Lowest energy at 5/2 flux quanta per cell in a square lattice with plane group p4mm

A spinless charge in the infinite plane has H = (−i∇ − A)² + V, with

V = −0.2 C₁ + 0.3 C₂ + 0.2 C₃
C₁ = cos x + cos y
C₂ = cos x cos y
C₃ = cos 3x cos y + cos x cos 3y

Lengths are in units of a/2π and energies of (2πħ/a)²/2m, for a square of side a. Reciprocal vectors G = (h, j) have integer entries, and |G|² = h² + j². The field B = curl A is uniform, and B times the cell's area is 2π × 5/2. Bound the bottom E₀ of the spectrum.

Bounds are rounded outwards (lower ones down, upper ones up) unless marked ≈, and the factors exp(−X/2) and √(1 − exp(−X)) below are rounded up. Percentages come from the printed numbers.

The cell's area is 4π², so B ≈ 0.3978874, and without V the Landau levels are (2n + 1)B. Term by term V ≥ −(0.2×2 + 0.3×1 + 0.2×2) = −1.1, and subdividing the cell proves V ≥ v = −0.701. Hence E₀ ≥ B + v ≥ −0.304. By the diamagnetic inequality, E₀ is also at least its value with no field, which plane waves put above −0.043. To mix the two, let K = (−i∇ − A)² ≥ B and write H = 0.8K + (0.2K + V). The bracket is at least the bottom of −0.2∇² + V, which plane waves put above −0.122. So E₀ ≥ 0.8B − 0.122 ≥ 0.196, better than either.

Let P project on the lowest Landau level. It turns a wave exp(iG·r) into exp(−X/2) times a unitary, with X = |G|²/2B. These are the waves of V and V²:

wave | G² | sum of coefficients' sizes ≤ | X | exp(−X/2) ≤
C₁ | 1 | 2 | 1.257 | 0.534
C₂ | 2 | 1 | 2.513 | 0.285
C₃ | 10 | 2 | 12.6 | 0.002
C₄ = cos 2x + cos 2y | 4 | 2 | 5.0265 | 0.082
C₅ = cos 2x cos y + cos x cos 2y | 5 | 2 | 6.28 | 0.044
C₆ = cos 2x cos 2y | 8 | 1 | 10.1 | 0.007
C₇ = cos 3x + cos 3y | 9 | 2 | 11.3 | 0.004
C₈ = cos 3x cos 2y + cos 2x cos 3y | 13 | 2 | 16.3 | 0.001
C₉ = cos 4x + cos 4y | 16 | 2 | 20.1 | 0.001
C₁₀ = cos 4x cos y + cos x cos 4y | 17 | 2 | 21.4 | 0.001
C₁₁ = cos 4x cos 2y + cos 2x cos 4y | 20 | 2 | 25.1 | 0.001
C₁₂ = cos 4x cos 4y | 32 | 1 | 40.2 | 0.001
C₁₃ = cos 6x + cos 6y | 36 | 2 | 45.2 | 0.001
C₁₄ = cos 6x cos 2y + cos 2x cos 6y | 40 | 2 | 50.3 | 0.001

So ‖PVP‖ ≤ 0.4×0.534 + 0.3×0.285 + 0.4×0.002 = 0.2999. Each wave leaks out of the level with amplitude √(1 − exp(−X)), so the squared coupling to higher levels is at most (0.4×0.846 + 0.3×0.959 + 0.4×1)² ≤ 1.053. It's also at most ‖PV²P‖, and
V² = 0.0825 − 0.06 C₁ + 0.08 C₂ + 0.0825 C₄ − 0.1 C₅ + 0.1025 C₆ − 0.04 C₇ − 0.04 C₈ + 0.03 C₉ − 0.04 C₁₀ + 0.05 C₁₁ + 0.02 C₁₂ + 0.01 C₁₃ + 0.01 C₁₄
makes that at most 0.0825 + 0.12×0.534 + 0.08×0.285 + 0.165×0.082 + 0.2×0.044 + 0.1025×0.007 + 0.08×0.004 + 0.08×0.001 + 0.06×0.001 + 0.08×0.001 + 0.1×0.001 + 0.02×0.001 + 0.02×0.001 + 0.02×0.001 ≤ 0.194. The two blocks of H are at least B − 0.2999 ≥ 0.0979 and 3B + v ≥ 0.4926. The 2×2 matrix with that diagonal and squared coupling 0.194 gives E₀ ≥ −0.188, which is no improvement. From above, the level's Gaussian state damps each wave by exp(−X). Centred at (0, 0)π, where C₁ ≈ 2.00, C₂ ≈ 1.00 and C₃ ≈ 2.00, it gives E₀ ≤ 0.309.

The unitaries for (1, 0) and (0, 1) commute up to exp(±2πi × 2/5), so they reduce to 5×5 clock and shift matrices, times phases exp(iθ₁) and exp(iθ₂). Now let P keep N levels. At each θ, Ritz's method gives an upper bound. Any E < (2N + 1)B + v is a lower one if no eigenvalue falls below it on subtracting [PV²P − (PVP)²]/[(2N + 1)B + v − E] (Schur). The best state's energy is stationary in θ, so a grid of half-spacing δ misses it by at most ½Σ|V(G)|(|h| + |j|)²δ² ≈ 4.00δ², an allowance that the lower bounds include.

N | (2N + 1)B + v | E₀ ≥ | E₀ ≤ | width/(B − E₀) | allowance for θ | time
1 | 0.49 | 0.154 | 0.267 | 82% | 0.00054 | 1.4 s
2 | 1.29 | 0.231 | 0.267 | 26% | 0.00054 | 1.4 s
4 | 2.88 | 0.251 | 0.265 | 10% | 6.0×10⁻⁵ | 4.5 s
8 | 6.06 | 0.2578 | 0.2616 | 2.7% | 6.0×10⁻⁵ | 13 s
20 | 15.61 | 0.259344 | 0.259402 | 0.042% | 6.7×10⁻⁶ | 58 s

So 0.259344 ≤ E₀ ≤ 0.259402, and the lattice lowers the energy by between 0.138485 and 0.138544. The lowest level's upper bound alone finds 95% of the proved 0.138485. At other fields:

flux quanta | B | E₀ | B − E₀
0 | 0 | [−0.043, −0.042] | [0.042, 0.043]
2 | 0.3183 | [0.182, 0.183] | [0.135, 0.137]
5/2 | 0.3978874 | [0.259344, 0.259402] | [0.138485, 0.138544]
6 | 0.9549 | [0.768, 0.769] | [0.185, 0.187]